Casimir inequalities for the spin-(½, 1, 1, ½) Heisenberg orthogonal-dimer chain

Each cell n ∈ ℤ has spins aₙ, bₙ, cₙ and dₙ of lengths ½, 1, 1 and ½ (ħ = 1), and

H = Σₙ [2 (aₙ·bₙ + aₙ·cₙ + bₙ·dₙ + cₙ·dₙ) + 3 (bₙ·cₙ + dₙ·aₙ₊₁)].

Bound the ground-state energy per cell, e, in exact rationals by adding angular momenta.

Averaged over n, let x = ⟨aₙ·bₙ + aₙ·cₙ + bₙ·dₙ + cₙ·dₙ⟩/4, y = ⟨bₙ·cₙ⟩ and z = ⟨dₙ·aₙ₊₁⟩, so that e = 8x + 3y + 3z. A block here is two groups of spins, with one coupling inside each and one between them. The pairs in a group of total length A add up to [A(A + 1) − Σs(s + 1)]/2, and groups of lengths A ≥ B have a scalar product in [−B(A + 1), AB]. A block's lowest level, averaged over its images under the lattice's symmetries, is a linear inequality on the means, and a linear program combines these.

Single bonds give x ≥ −1, y ≥ −2 and z ≥ −3/4, so e ≥ −8 − 6 − 9/4 = −65/4 = −16.25.

Blocks of three spins:
- (a₁ + b₁ + c₁)² ≥ 3/4 (spin ½ or more) puts its three pairs' sum at or above (3/4 − 3/4 − 2×2)/2, so 2x + y ≥ −2 (the last optimum had −4).
- d₁·(c₁ + a₂) ≥ −½×(3/2 + 1), so x + z ≥ −5/4 (was −7/4).
Then e = 3(2x + y) + 2(x + z) + z ≥ −6 − 5/2 − 3/4 = −37/4 = −9.25. An optimal point is x = −1/2, y = −1, z = −3/4. Such blocks of four, five or six gain nothing in x, y and z alone.

Bring in the uncoupled p = ⟨bₙ·aₙ₊₁ + cₙ·aₙ₊₁ + dₙ·bₙ₊₁ + dₙ·cₙ₊₁⟩/4, which must cancel in the end:
- With b₁ + c₁ + a₂ of length ½, 3/2 or 5/2, 3 d₁·(b₁ + c₁ + a₂) + b₁·c₁ + b₁·a₂ + c₁·a₂ is at least −9/4 − 2 = −17/4, −15/4 − 1/2 = −17/4 or −21/4 + 2 = −13/4, so 6x + y + 3z + 2p ≥ −17/4.
- With b₁ + c₁ of length 0, 1 or 2, −2 a₂·(b₁ + c₁) + b₁·c₁ is at least 0 − 2 = −2, −1 − 1 = −2 or −2 + 1 = −1, so y − 4p ≥ −2.
Then e = 2(2x + y) + (2/3)(6x + y + 3z + 2p) + (1/3)(y − 4p) + z ≥ −4 − 17/6 − 2/3 − 3/4 = −33/4 = −8.25. An optimal point is x = 0, y = −2, z = −3/4, p = 0.

All two-group blocks of up to six among seven consecutive spins (ordered a₁, b₁, c₁, d₁, a₂, …), with 11 unknowns, stay at −33/4. The uncoupled p was picked with hindsight, by trying subsets of the means in this program's certificate.

From above, take products of blocks in which two groups at full length are coupled to their least total spin. The projection theorem gives the moments, and a bond between blocks has their product. Periods of 1 and 2 cells were searched.
- Single spins, repeated every cell: point a₁, c₁ up and b₁, d₁ down. Then x = (−2×1/2 + 2×1/2)/4 = 0, y = −1 and z = −1/4, so e ≤ −15/4 = −3.75.
- Pairs, repeated every cell: couple b₁ with c₁ to a singlet, so that ⟨b₁·c₁⟩ = −2; couple d₁ with a₂ to a singlet, so that ⟨d₁·a₂⟩ = −3/4. Then x = 0, y = −2 and z = −3/4, so e ≤ −33/4 = −8.25.

The bounds meet: e = −33/4 exactly, and the last trial state is a ground state. Every ground state has z = −3/4, 2x + y = −2, y − 4p = −2 and 6x + y + 3z + 2p = −17/4.

With coupling J on the y and z bonds, e = 8x + Jy + Jz. Keep to coupled pairs. Other blocks then matter too:
- a₁·(b₁ + c₁) ≥ −½×(2 + 1), so x ≥ −3/4.
- With b₁ + c₁ of length 0, 1 or 2, 4 a₁·(b₁ + c₁) + b₁·c₁ is at least 0 − 2 = −2, −4 − 1 = −5 or −6 + 1 = −5, so 8x + y ≥ −5.
- d₁·(b₁ + c₁ + a₂) ≥ −½×(5/2 + 1), so 2x + z ≥ −7/4.

J | optimal x, y, z | e ≥
0 to 4/5 | −3/4, 1, −1/4 | −6 + (3/4)J
4/5 to 4 | −1/2, −1, −3/4 | −4 − (7/4)J
4 to 8 | 0, −2, −3/4 | −(11/4)J

The trial state that gave −33/4 now has energy −(11/4)J, so it is a ground state for 4 ≤ J ≤ 8.